# Bounds from the two-particle reduced Hamiltonian: 4 electrons in 4 orbitals of the singlet [CH]S with its H3–C–S–H4 dihedral at 90°

The singlet CH₂S (SMILES [CH]S), turned about its C–S bond so that the dihedral H3–C–S–H4 is 90° (from 180°). Bond lengths in Å: C–S 1.64. We keep 4 electrons in 4 atom-centred combinations of RHF/cc-pVDZ orbitals, and freeze the other 20. They are 1 = sp(C→S), 2 = sp(S→C), 3 = p(S), 4 = p(C).

H = Σ h_pq E_pq + ½ Σ (pq|rs) (E_pq E_rs − δ_qr E_ps), where E_pq = a†_p↑ a_q↑ + a†_p↓ a_q↓. It is defined by these rounded integrals, in units of 5 millihartree, with h_pq = h_qp and (pq|rs) = (qp|rs) = (rs|pq). Any others are zero.
h11 = −352, h22 = −372, h33 = −329, h44 = −273, h12 = −103, h14 = −1, h23 = 1, h24 = 2, h34 = 1
(11|11) = 159, (11|22) = 91, (11|33) = 66, (11|44) = 118, (22|22) = 121, (22|33) = 92, (22|44) = 70, (33|33) = 95, (33|44) = 55, (44|44) = 119
(12|12) = 4, (13|13) = 1, (14|14) = 11, (23|23) = 9
(11|12) = 8, (11|14) = −1, (22|12) = 9, (22|14) = −1, (33|12) = 3, (44|12) = 2, (44|14) = −1
(13|23) = 1

Proved bounds are rounded outwards, and the gaps between them come from the printed numbers. Means, estimates and other approximate numbers below are rounded one at a time, so a list of them can miss its exact total in the last digit, and one that shows as zero may just be small. The bounds and gains that are used to compare choices come from unrounded coefficients, so a proof with rounded ones can differ from them. Choices that are combined are tuned again together, so their gains do not simply add.

The aim is to bound the lowest energy E of 4 electrons from below, with a proof that diagonalizes only a two-particle matrix.

## A trial state

H is small enough to diagonalize numerically, so we use the ground state and its energy to choose a short trial state, allowing up to nine configurations and 36 determinants in all. For an upper bound, mix these configurations, where |↑↓20⟩ means a†_1↑ a†_2↓ a†_3↑ a†_3↓ acting on the vacuum, and so on:
φ1 = |↑↓20⟩ − |↓↑20⟩
φ2 = |2020⟩
φ3 = |0220⟩
The determinant |↑↓20⟩ has the energy −352 − 372 − 2·329 + 95 + 91 + 2·66 + 2·92 − 1 − 9 = −890. By the Slater–Condon rules, the lower triangle of ⟨φi|H + 890|φj⟩ is
φ1: 8
φ2: −180, 44
φ3: −178, 4, 54
Take ψ = 20 φ1 + 18 φ2 + 17 φ3. Then ⟨ψ|H + 890|ψ⟩ = −215130 and ⟨ψ|ψ⟩ = 1413, so E ≤ −890 − 215130/1413 ≤ −1042.25.

## Putting every pair in the lowest pair state

Each of N particles belongs to N − 1 pairs, so H is the sum over all pairs of M/(N − 1), where M = h(1) + h(2) + (N − 1) v(1, 2) is Coleman's reduced Hamiltonian for two particles, and v is the repulsion. If M's lowest eigenvalue is m, then M − m is a sum of projectors on pair states, each of which contributes the square of an operator that removes a pair. There are N(N − 1)/2 pairs, so E ≥ N m/2.

Write s12 for the singlet pair state of orbitals 1 and 2, t12 for their triplets, and so on. The diagonal of M is 2 h_pp + (N − 1)(pp|pp) for s_pp, and h_pp + h_qq + (N − 1)((pp|qq) ± (pq|pq)) for s_pq and t_pq. All eigenvalues below include the off-diagonal elements too, and were bounded in exact arithmetic.

With N = 4 electrons, the diagonal is
s11 −227, s12 −439, s13 −480, s14 −238, s22 −381, s23 −398, s24 −435, s33 −373, s34 −437, s44 −189
t12 −463, t13 −486, t14 −304, t23 −452, t24 −435, t34 −437
Its lowest singlet and triplet eigenvalues are at least −546.31 and −567.5, so E ≥ −2·567.5 = −1135.

The same can be done with the 4 holes. The completely filled state has the energy −240. Holes repel each other as electrons do, and their one-particle matrix is minus the Fock matrix of that state, h′_pq = −h_pq − Σ_r (2 (pq|rr) − (pr|rq)):
h′11 = −341, h′22 = −242, h′33 = −182, h′44 = −321, h′12 = 77, h′14 = 5, h′23 = −1, h′24 = −2, h′34 = −1

With N = 4 holes, the diagonal is
s11 −205, s12 −298, s13 −322, s14 −275, s22 −121, s23 −121, s24 −353, s33 −79, s34 −338, s44 −285
t12 −322, t13 −328, t14 −341, t23 −175, t24 −353, t34 −338
Its lowest singlet and triplet eigenvalues are at least −446.01 and −430.24, so E ≥ −240 − 2·446.01 = −1132.02.

Holes do better, so go on with holes. The bound is still about 89.8 below the upper bound.

## Limits on how the pairs can be distributed

From now on let s12 and t12 also stand for the mean numbers of hole pairs in those states, and n1 for the mean number of holes in orbital 1. Counting pairs gives 3 n1 = 2 s11 + Σ_q (s1q + t1q), over q ≠ 1. The bound lets all 6 pairs sit in one state, which fermions can't do. None of these quantities can be negative:
- 3 − Σ s, summed over all singlet states, which is half the excess of the total spin squared over its least value.
- 1 − n_p + s_pp, 2 − n_p − n_q + 2 s_pq and 6 − 3 n_p − 3 n_q + 2 t_pq, from squaring the operators that add a pair of holes (the D condition).
- n_p − 2 s_pp, n_p + s_pq − t_pq and 3 n_p − 3 s_pq − t_pq, from squaring the operators that flip a spin in p, or move a particle from p to q without or with a spin matrix (the G condition).
Subtracting any positive multiples of them from H only lowers it, and changes only the diagonal of M and a constant. Subtracting x s_pq or x t_pq lowers that element by 3x, and subtracting x n_p lowers each element by x for each of its particles in p.

Optimizing all 45 quantities together shows that they could raise the bound to about −1056.82 (computed, not proved), and we look for a short proof that comes close to that. We add a few quantities at a time, and stop when the rest would close little of the gap to the upper bound.

## Round 1

The bound so far would be reached by about these numbers of pairs, after sharing out any under 0.1 among the rest:
s11 = 1.35, s12 = 3.91, s22 = 0.74
They imply n ≈ (2.20, 1.80, 0.00, 0.00), against (0.98, 1.02, 0.00, 2.00) in ψ. That puts more than two holes in orbital 1. By itself a quantity can help only if it is negative for these numbers, and it can be used most heavily if it is nearly zero in ψ. Each table has a selection of the quantities not yet subtracted. Of those that are clearly negative, it has up to seven that are most negative compared with their effect on M, and any with Σ s. Of those that are clearly positive, it has the one that is smallest in ψ. The last column is what each quantity would add alone, with the best multiples (computed, not proved).

| quantity | for these numbers | in ψ | gain |
| --- | --- | --- | --- |
| 3 − Σ s | −3.00 | 0.00 | 15.8 |
| n1 − 2 s11 | −0.50 | 0.57 | 2.4 |
| 1 − n4 + s44 | 1.00 | 0.00 | 0.0 |
| 6 − 3 n1 − 3 n2 + 2 t12 | −6.00 | 0.00 | 31.5 |
| 3 n1 − 3 s12 − t12 | −5.12 | 1.23 | 18.9 |
| 3 n2 − 3 s12 − t12 | −6.34 | 1.38 | 20.2 |
| 6 − 3 n1 − 3 n3 + 2 t13 | −0.61 | 3.07 | 2.6 |
| 6 − 3 n1 − 3 n4 + 2 t14 | −0.61 | 0.00 | 4.1 |

Optimizing these together, and leaving out those that add little, leads us to subtract
32.5(1 − n4 + s44) + 20.3(6 − 3 n1 − 3 n2 + 2 t12)

This leaves the constant 154.3 to pay, and the diagonal of M becomes
s11 −83.2, s12 −176.2, s13 −261.1, s14 −181.6, s22 0.8, s23 −60.1, s24 −259.6, s33 −79, s34 −305.5, s44 −317.5
t12 −322, t13 −267.1, t14 −247.6, t23 −114.1, t24 −259.6, t34 −305.5
Its lowest singlet and triplet eigenvalues are at least −336.85 and −336.86, so E ≥ −240 − 2·336.86 − 154.3 = −1068.02.

## Round 2

The bound so far would be reached by about these numbers of pairs, after sharing out any under 0.1 among the rest:
s11 = 0.3, s12 = 0.6, s22 = 0.1, s44 = 1, t14 = 1.86, t24 = 2.14
They imply n ≈ (1.02, 0.98, 0.00, 2.00).

| quantity | for these numbers | in ψ | gain |
| --- | --- | --- | --- |
| 3 − Σ s | 1.00 | 0.00 | 0.0 |
| 2 − n1 − n4 + 2 s14 | −1.02 | 0.00 | 10.5 |
| n1 + s14 − t14 | −0.84 | 0.00 | 6.5 |
| 2 − n2 − n4 + 2 s24 | −0.98 | 0.00 | 5.3 |
| n2 + s24 − t24 | −1.16 | 0.00 | 6.5 |
| n4 + s24 − t24 | −0.14 | 0.98 | 0.3 |

Optimizing these together with the ones subtracted earlier, and leaving out those that add little, leads us to subtract, in all,
33.5(1 − n4 + s44) + 21.9(6 − 3 n1 − 3 n2 + 2 t12) + 10.5(2 − n1 − n4 + 2 s14)

This leaves the constant 185.9 to pay, and the diagonal of M becomes
s11 −52.6, s12 −156.1, s13 −245.8, s14 −217.8, s22 10.4, s23 −55.3, s24 −243.3, s33 −79, s34 −294, s44 −297.5
t12 −311.5, t13 −251.8, t14 −220.8, t23 −109.3, t24 −243.3, t34 −294
Its lowest singlet and triplet eigenvalues are at least −315.83 and −315.87, so E ≥ −240 − 2·315.87 − 185.9 = −1057.64.

## Where the slack is

As we saw, all the quantities together give about −1056.82. They only change the diagonal of M. The full D, Q and G conditions, whose squares also mix different orbitals, would give about −1042.49 with the same limit on the spin (both computed, not proved).

The lower bound is at most 15.39 below the upper bound. Evaluating each nonnegative part in ψ shows where that slack lies.

| part | slack |
| --- | --- |
| 33.5(1 − n4 + s44) | 0.00 |
| 21.9(6 − 3 n1 − 3 n2 + 2 t12) | 0.00 |
| 10.5(2 − n1 − n4 + 2 s14) | 0.00 |
| the pairs above the lowest eigenvalue of M | 15.39 |

## Result

So −1057.64 ≤ E ≤ −1042.25 is proved for this Hamiltonian. The window is 15.39 wide (about 77 millihartree). Diagonalizing in floating point gives E ≈ −1042.48, which isn't part of the proof.

# The same method for 4 electrons in 4 orbitals of the singlet [CH]S with its H3–C–S–H4 dihedral at 60°

The singlet CH₂S (SMILES [CH]S), turned about its C–S bond so that the dihedral H3–C–S–H4 is 60° (from 180°). Bond lengths in Å: C–S 1.64. We keep 4 electrons in 4 atom-centred combinations of RHF/cc-pVDZ orbitals, and freeze the other 20. They are 1 = sp(C→S), 2 = sp(S→C), 3 = p(S), 4 = p(C).

H = Σ h_pq E_pq + ½ Σ (pq|rs) (E_pq E_rs − δ_qr E_ps), where E_pq = a†_p↑ a_q↑ + a†_p↓ a_q↓. It is defined by these rounded integrals, in units of 5 millihartree, with h_pq = h_qp and (pq|rs) = (qp|rs) = (rs|pq). Any others are zero.
h11 = −357, h22 = −373, h33 = −330, h44 = −281, h12 = −104, h13 = 3, h14 = −1, h23 = −1, h24 = 4, h34 = −16
(11|11) = 158, (11|22) = 91, (11|33) = 66, (11|44) = 119, (22|22) = 121, (22|33) = 93, (22|44) = 70, (33|33) = 96, (33|44) = 56, (44|44) = 121
(12|12) = 4, (13|13) = 1, (14|14) = 12, (23|23) = 10, (24|24) = 1, (34|34) = 1
(11|12) = 8, (11|13) = −1, (11|14) = −1, (22|12) = 9, (22|14) = −1, (22|34) = 1, (33|12) = 3, (44|12) = 2, (44|13) = −1, (44|14) = −1, (44|23) = −1, (44|34) = −2
(12|34) = 1, (13|14) = 1, (13|23) = 1, (14|23) = 2, (23|24) = 1

The aim is to bound the lowest energy E of 4 electrons from below, with a proof that diagonalizes only a two-particle matrix.

## A trial state

H is small enough to diagonalize numerically, so we use the ground state and its energy to choose a short trial state, allowing up to nine configurations and 36 determinants in all. For an upper bound, mix these configurations, where |↑↓20⟩ means a†_1↑ a†_2↓ a†_3↑ a†_3↓ acting on the vacuum, and so on:
φ1 = |↑↓20⟩ − |↓↑20⟩
φ2 = |2020⟩
φ3 = |0220⟩
φ4 = |↑↓↑↓⟩ − |↑↓↓↑⟩ − |↓↑↑↓⟩ + |↓↑↓↑⟩
φ5 = |02↑↓⟩ − |02↓↑⟩
φ6 = |20↑↓⟩ − |20↓↑⟩
φ7 = |↑↓02⟩ − |↓↑02⟩
φ8 = |0202⟩
φ9 = |2002⟩
The determinant |↑↓20⟩ has the energy −357 − 373 − 2·330 + 96 + 91 + 2·66 + 2·93 − 1 − 10 = −896. By the Slater–Condon rules, the lower triangle of ⟨φi|H + 896|φj⟩ is
φ1: 8
φ2: −182, 38
φ3: −180, 4, 59
φ4: −64, 0, 4, 172
φ5: 0, 0, −30, −362, 64
φ6: 4, −34, 0, −366, 8, 286
φ7: 2, 0, 0, −72, 4, 0, 370
φ8: 0, 0, 1, 0, −34, 0, −182, 108
φ9: 0, 1, 0, 4, 0, −38, −184, 4, 351
Take ψ = 50 φ1 + 46 φ2 + 42 φ3 + 18 φ4 + 20 φ5 + 13 φ6 + 3 φ7 + 4 φ8 + 2 φ9. Then ⟨ψ|H + 896|ψ⟩ = −1879736 and ⟨ψ|ψ⟩ = 11352, so E ≤ −896 − 1879736/11352 ≤ −1061.58.

## Putting every pair in the lowest pair state

All eigenvalues below include the off-diagonal elements too, and were bounded in exact arithmetic.

With N = 4 electrons, the diagonal is
s11 −240, s12 −445, s13 −486, s14 −245, s22 −383, s23 −394, s24 −441, s33 −372, s34 −440, s44 −199
t12 −469, t13 −492, t14 −317, t23 −454, t24 −447, t34 −446
Its lowest singlet and triplet eigenvalues are at least −554.99 and −576.76, so E ≥ −2·576.76 = −1153.52.

The same can be done with the 4 holes. The completely filled state has the energy −264. Holes repel each other as electrons do, and their one-particle matrix is minus the Fock matrix of that state, h′_pq = −h_pq − Σ_r (2 (pq|rr) − (pr|rq)):
h′11 = −336, h′22 = −241, h′33 = −184, h′44 = −316, h′12 = 78, h′14 = 5, h′23 = 3, h′24 = −4, h′34 = 18

With N = 4 holes, the diagonal is
s11 −198, s12 −292, s13 −319, s14 −259, s22 −119, s23 −116, s24 −344, s33 −80, s34 −329, s44 −269
t12 −316, t13 −325, t14 −331, t23 −176, t24 −350, t34 −335
Its lowest singlet and triplet eigenvalues are at least −443.24 and −428.97, so E ≥ −264 − 2·443.24 = −1150.48.

Holes do better, so go on with holes. The bound is still about 88.9 below the upper bound.

## Limits on how the pairs can be distributed

From now on let s12 and t12 also stand for the mean numbers of hole pairs in those states, and n1 for the mean number of holes in orbital 1. Counting pairs gives 3 n1 = 2 s11 + Σ_q (s1q + t1q), over q ≠ 1. None of these quantities can be negative:
- 3 − Σ s, summed over all singlet states, which is half the excess of the total spin squared over its least value.
- 1 − n_p + s_pp, 2 − n_p − n_q + 2 s_pq and 6 − 3 n_p − 3 n_q + 2 t_pq, from squaring the operators that add a pair of holes (the D condition).
- n_p − 2 s_pp, n_p + s_pq − t_pq and 3 n_p − 3 s_pq − t_pq, from squaring the operators that flip a spin in p, or move a particle from p to q without or with a spin matrix (the G condition).
Subtracting x s_pq or x t_pq lowers that element by 3x, and subtracting x n_p lowers each element by x for each of its particles in p.

Optimizing all 45 quantities together shows that they could raise the bound to about −1083.93 (computed, not proved), and we look for a short proof that comes close to that.

## Round 1

The bound so far would be reached by about these numbers of pairs, after sharing out any under 0.1 among the rest:
s11 = 1.34, s12 = 3.9, s22 = 0.76
They imply n ≈ (2.19, 1.81, 0.00, 0.00), against (1.01, 0.99, 0.22, 1.78) in ψ. That puts more than two holes in orbital 1. The last column is what each quantity would add alone, with the best multiples (computed, not proved).

| quantity | for these numbers | in ψ | gain |
| --- | --- | --- | --- |
| 3 − Σ s | −3.00 | 0.00 | 14.3 |
| n1 − 2 s11 | −0.49 | 0.56 | 2.2 |
| 6 − 3 n1 − 3 n2 + 2 t12 | −6.00 | 0.00 | 28.5 |
| 3 n1 − 3 s12 − t12 | −5.12 | 1.36 | 17.0 |
| 3 n2 − 3 s12 − t12 | −6.28 | 1.30 | 18.1 |
| 6 − 3 n1 − 3 n3 + 2 t13 | −0.58 | 2.70 | 2.0 |
| 6 − 3 n1 − 3 n4 + 2 t14 | −0.58 | 0.27 | 3.8 |
| 6 − 3 n3 − 3 n4 + 2 t34 | 6.00 | 0.00 | 0.0 |

Optimizing these together, and leaving out those that add little, leads us to subtract
5.1(6 − 3 n1 − 3 n2 + 2 t12)

This leaves the constant 30.6 to pay, and the diagonal of M becomes
s11 −167.4, s12 −261.4, s13 −303.7, s14 −243.7, s22 −88.4, s23 −100.7, s24 −328.7, s33 −80, s34 −329, s44 −269
t12 −316, t13 −309.7, t14 −315.7, t23 −160.7, t24 −334.7, t34 −335
Its lowest singlet and triplet eigenvalues are at least −413.43 and −413.67, so E ≥ −264 − 2·413.67 − 30.6 = −1121.94.

## Round 2

The bound so far would be reached by about these numbers of pairs, after sharing out any under 0.1 among the rest:
t13 = 0.26, t14 = 2.56, t24 = 3.18
They imply n ≈ (0.94, 1.06, 0.09, 1.91).

| quantity | for these numbers | in ψ | gain |
| --- | --- | --- | --- |
| 3 − Σ s | 3.00 | 0.00 | 0.0 |
| 1 − n4 + s44 | −0.91 | 0.00 | 28.5 |
| 2 − n1 − n4 + 2 s14 | −0.85 | 0.09 | 10.3 |
| n1 + s14 − t14 | −1.62 | 0.13 | 18.8 |
| n4 + s14 − t14 | −0.65 | 0.90 | 4.3 |
| 2 − n2 − n4 + 2 s24 | −0.97 | 0.13 | 6.4 |
| n2 + s24 − t24 | −2.12 | 0.09 | 14.5 |
| n4 + s24 − t24 | −1.27 | 0.88 | 8.2 |

Optimizing these together with the ones subtracted earlier, and leaving out those that add little, leads us to subtract, in all,
39.1(1 − n4 + s44) + 21.7(6 − 3 n1 − 3 n2 + 2 t12) + 13.9(2 − n1 − n4 + 2 s14)

This leaves the constant 197.1 to pay, and the diagonal of M becomes
s11 −40, s12 −147.9, s13 −240, s14 −210.4, s22 11.2, s23 −50.9, s24 −225.9, s33 −80, s34 −276, s44 −280.3
t12 −302.1, t13 −246, t14 −199, t23 −110.9, t24 −231.9, t34 −282
Its lowest singlet and triplet eigenvalues are at least −311.81 and −311.82, so E ≥ −264 − 2·311.82 − 197.1 = −1084.74.

## Where the slack is

As we saw, all the quantities together give about −1083.93. They only change the diagonal of M. The full D, Q and G conditions, whose squares also mix different orbitals, would give about −1062.00 with the same limit on the spin (both computed, not proved).

The lower bound is at most 23.16 below the upper bound.

| part | slack |
| --- | --- |
| 39.1(1 − n4 + s44) | 0.13 |
| 21.7(6 − 3 n1 − 3 n2 + 2 t12) | 0.00 |
| 13.9(2 − n1 − n4 + 2 s14) | 1.24 |
| the pairs above the lowest eigenvalue of M | 21.78 |
| rounding of the total and of the rows above | 0.01 |

## Result

So −1084.74 ≤ E ≤ −1061.58 is proved for this Hamiltonian. The window is 23.16 wide (about 116 millihartree). Diagonalizing in floating point gives E ≈ −1061.89, which isn't part of the proof.

# The same method for one C=S bond of the singlet [CH]S with its H3–C–S–H4 dihedral at 0°

The singlet CH₂S (SMILES [CH]S), turned about its C–S bond so that the dihedral H3–C–S–H4 is 0° (from 180°). Bond lengths in Å: C–S 1.64. We keep 4 electrons in 4 atom-centred combinations of RHF/cc-pVDZ orbitals, and freeze the other 20. They are 1 = sp(C→S), 2 = sp(S→C), 3 = p(C), 4 = p(S).

H = Σ h_pq E_pq + ½ Σ (pq|rs) (E_pq E_rs − δ_qr E_ps), where E_pq = a†_p↑ a_q↑ + a†_p↓ a_q↓. It is defined by these rounded integrals, in units of 5 millihartree, with h_pq = h_qp and (pq|rs) = (qp|rs) = (rs|pq). Any others are zero.
h11 = −362, h22 = −376, h33 = −289, h44 = −331, h12 = −105, h34 = −24
(11|11) = 158, (11|22) = 92, (11|33) = 121, (11|44) = 67, (22|22) = 122, (22|33) = 70, (22|44) = 94, (33|33) = 124, (33|44) = 57, (44|44) = 96
(12|12) = 4, (13|13) = 12, (14|14) = 1, (23|23) = 1, (24|24) = 10, (34|34) = 1
(11|12) = 7, (22|12) = 9, (22|34) = 2, (33|12) = 2, (33|34) = −2, (44|12) = 3
(12|34) = 1, (13|14) = 1, (13|23) = 1, (13|24) = 3, (14|23) = 1, (14|24) = 1, (23|24) = 2

The aim is to bound the lowest energy E of 4 electrons from below, with a proof that diagonalizes only a two-particle matrix.

## A trial state

H is small enough to diagonalize numerically, so we use the ground state and its energy to choose a short trial state, allowing up to nine configurations and 36 determinants in all. For an upper bound, mix these configurations, where |↑↓02⟩ means a†_1↑ a†_2↓ a†_4↑ a†_4↓ acting on the vacuum, and so on:
φ1 = |↑↓02⟩ − |↓↑02⟩
φ2 = |2002⟩
φ3 = |0202⟩
φ4 = |↑↓↑↓⟩ − |↑↓↓↑⟩ − |↓↑↑↓⟩ + |↓↑↓↑⟩
φ5 = |02↑↓⟩ − |02↓↑⟩
φ6 = |20↑↓⟩ − |20↓↑⟩
φ7 = |↑↓20⟩ − |↓↑20⟩
φ8 = |0220⟩
φ9 = |2020⟩
The determinant |↑↓02⟩ has the energy −362 − 376 − 2·331 + 96 + 92 + 2·67 + 2·94 − 1 − 10 = −901. By the Slater–Condon rules, the lower triangle of ⟨φi|H + 901|φj⟩ is
φ1: 8
φ2: −186, 35
φ3: −182, 4, 61
φ4: −94, −2, 2, 148
φ5: −2, 0, −44, −368, 52
φ6: 2, −50, 0, −376, 8, 272
φ7: 2, 0, 0, −102, 2, −2, 348
φ8: 0, 0, 1, −2, −48, 0, −186, 95
φ9: 0, 1, 0, 2, 0, −54, −190, 4, 341
Take ψ = 50 φ1 + 47 φ2 + 41 φ3 + 26 φ4 + 29 φ5 + 19 φ6 + 7 φ7 + 10 φ8 + 4 φ9. Then ⟨ψ|H + 901|ψ⟩ = −2597004 and ⟨ψ|ψ⟩ = 14212, so E ≤ −901 − 2597004/14212 ≤ −1083.73.

## Putting every pair in the lowest pair state

All eigenvalues below include the off-diagonal elements too, and were bounded in exact arithmetic.

With N = 4 electrons, the diagonal is
s11 −250, s12 −450, s13 −252, s14 −489, s22 −386, s23 −452, s24 −395, s33 −206, s34 −446, s44 −374
t12 −474, t13 −324, t14 −495, t23 −458, t24 −455, t34 −452
Its lowest singlet and triplet eigenvalues are at least −566.38 and −586.48, so E ≥ −2·586.48 = −1172.96.

The same can be done with the 4 holes. The completely filled state has the energy −270. Holes repel each other as electrons do, and their one-particle matrix is minus the Fock matrix of that state, h′_pq = −h_pq − Σ_r (2 (pq|rr) − (pr|rq)):
h′11 = −339, h′22 = −243, h′33 = −317, h′44 = −189, h′12 = 81, h′34 = 25

With N = 4 holes, the diagonal is
s11 −204, s12 −294, s13 −257, s14 −324, s22 −120, s23 −347, s24 −120, s33 −262, s34 −332, s44 −90
t12 −318, t13 −329, t14 −330, t23 −353, t24 −180, t34 −338
Its lowest singlet and triplet eigenvalues are at least −447.3 and −435.72, so E ≥ −270 − 2·447.3 = −1164.6.

Holes do better, so go on with holes. The bound is still about 80.9 below the upper bound.

## Limits on how the pairs can be distributed

From now on let s12 and t12 also stand for the mean numbers of hole pairs in those states, and n1 for the mean number of holes in orbital 1. Counting pairs gives 3 n1 = 2 s11 + Σ_q (s1q + t1q), over q ≠ 1. None of these quantities can be negative:
- 3 − Σ s, summed over all singlet states, which is half the excess of the total spin squared over its least value.
- 1 − n_p + s_pp, 2 − n_p − n_q + 2 s_pq and 6 − 3 n_p − 3 n_q + 2 t_pq, from squaring the operators that add a pair of holes (the D condition).
- n_p − 2 s_pp, n_p + s_pq − t_pq and 3 n_p − 3 s_pq − t_pq, from squaring the operators that flip a spin in p, or move a particle from p to q without or with a spin matrix (the G condition).
Subtracting x s_pq or x t_pq lowers that element by 3x, and subtracting x n_p lowers each element by x for each of its particles in p.

Optimizing all 45 quantities together shows that they could raise the bound to about −1107.99 (computed, not proved), and we look for a short proof that comes close to that.

## Round 1

The bound so far would be reached by about these numbers of pairs, after sharing out any under 0.1 among the rest:
s11 = 1.33, s12 = 3.89, s22 = 0.78
They imply n ≈ (2.18, 1.82, 0.00, 0.00), against (1.04, 0.96, 1.61, 0.39) in ψ. That puts more than two holes in orbital 1. The last column is what each quantity would add alone, with the best multiples (computed, not proved).

| quantity | for these numbers | in ψ | gain |
| --- | --- | --- | --- |
| 3 − Σ s | −3.00 | 0.00 | 11.6 |
| n1 − 2 s11 | −0.48 | 0.55 | 2.4 |
| 6 − 3 n1 − 3 n2 + 2 t12 | −6.00 | 0.00 | 23.2 |
| 3 n1 − 3 s12 − t12 | −5.12 | 1.46 | 14.1 |
| 3 n2 − 3 s12 − t12 | −6.22 | 1.24 | 15.0 |
| 6 − 3 n1 − 3 n3 + 2 t13 | −0.55 | 0.47 | 3.1 |
| 6 − 3 n1 − 3 n4 + 2 t14 | −0.55 | 2.43 | 2.2 |
| 6 − 3 n3 − 3 n4 + 2 t34 | 6.00 | 0.00 | 0.0 |

Optimizing these together, and leaving out those that add little, leads us to subtract
11.9(6 − 3 n1 − 3 n2 + 2 t12)

This leaves the constant 71.4 to pay, and the diagonal of M becomes
s11 −132.6, s12 −222.6, s13 −221.3, s14 −288.3, s22 −48.6, s23 −311.3, s24 −84.3, s33 −262, s34 −332, s44 −90
t12 −318, t13 −293.3, t14 −294.3, t23 −317.3, t24 −144.3, t34 −338
Its lowest singlet and triplet eigenvalues are at least −378.36 and −400.02, so E ≥ −270 − 2·400.02 − 71.4 = −1141.44.

## Round 2

The bound so far would be reached by about these numbers of pairs, after sharing out any under 0.1 among the rest:
t13 = 2.28, t14 = 0.59, t23 = 2.95, t24 = 0.18
They imply n ≈ (0.96, 1.04, 1.74, 0.26).

| quantity | for these numbers | in ψ | gain |
| --- | --- | --- | --- |
| 3 − Σ s | 3.00 | 0.00 | 0.0 |
| 1 − n3 + s33 | −0.74 | 0.02 | 23.6 |
| 2 − n1 − n3 + 2 s13 | −0.70 | 0.16 | 8.6 |
| n1 + s13 − t13 | −1.32 | 0.23 | 15.2 |
| n3 + s13 − t13 | −0.54 | 0.81 | 3.4 |
| 2 − n2 − n3 + 2 s23 | −0.79 | 0.23 | 5.0 |
| n2 + s23 − t23 | −1.91 | 0.16 | 13.0 |
| n3 + s23 − t23 | −1.21 | 0.80 | 7.8 |

Optimizing these together with the ones subtracted earlier, and leaving out those that add little, leads us to subtract, in all,
31.5(1 − n3 + s33) + 21(6 − 3 n1 − 3 n2 + 2 t12) + 8.9(n2 + s23 − t23)

This leaves the constant 157.5 to pay, and the diagonal of M becomes
s11 −78, s12 −176.9, s13 −162.5, s14 −261, s22 −11.8, s23 −288.1, s24 −65.9, s33 −293.5, s34 −300.5, s44 −90
t12 −326.9, t13 −234.5, t14 −267, t23 −240.7, t24 −125.9, t34 −306.5
Its lowest singlet and triplet eigenvalues are at least −341.52 and −341.49, so E ≥ −270 − 2·341.52 − 157.5 = −1110.54.

## Where the slack is

As we saw, all the quantities together give about −1107.99. They only change the diagonal of M. The full D, Q and G conditions, whose squares also mix different orbitals, would give about −1084.11 with the same limit on the spin (both computed, not proved).

The lower bound is at most 26.81 below the upper bound.

| part | slack |
| --- | --- |
| 31.5(1 − n3 + s33) | 0.47 |
| 21(6 − 3 n1 − 3 n2 + 2 t12) | 0.00 |
| 8.9(n2 + s23 − t23) | 1.38 |
| the pairs above the lowest eigenvalue of M | 24.95 |
| rounding of the total and of the rows above | 0.01 |

## Result

So −1110.54 ≤ E ≤ −1083.73 is proved for this Hamiltonian. The window is 26.81 wide (about 134 millihartree). Diagonalizing in floating point gives E ≈ −1083.99, which isn't part of the proof.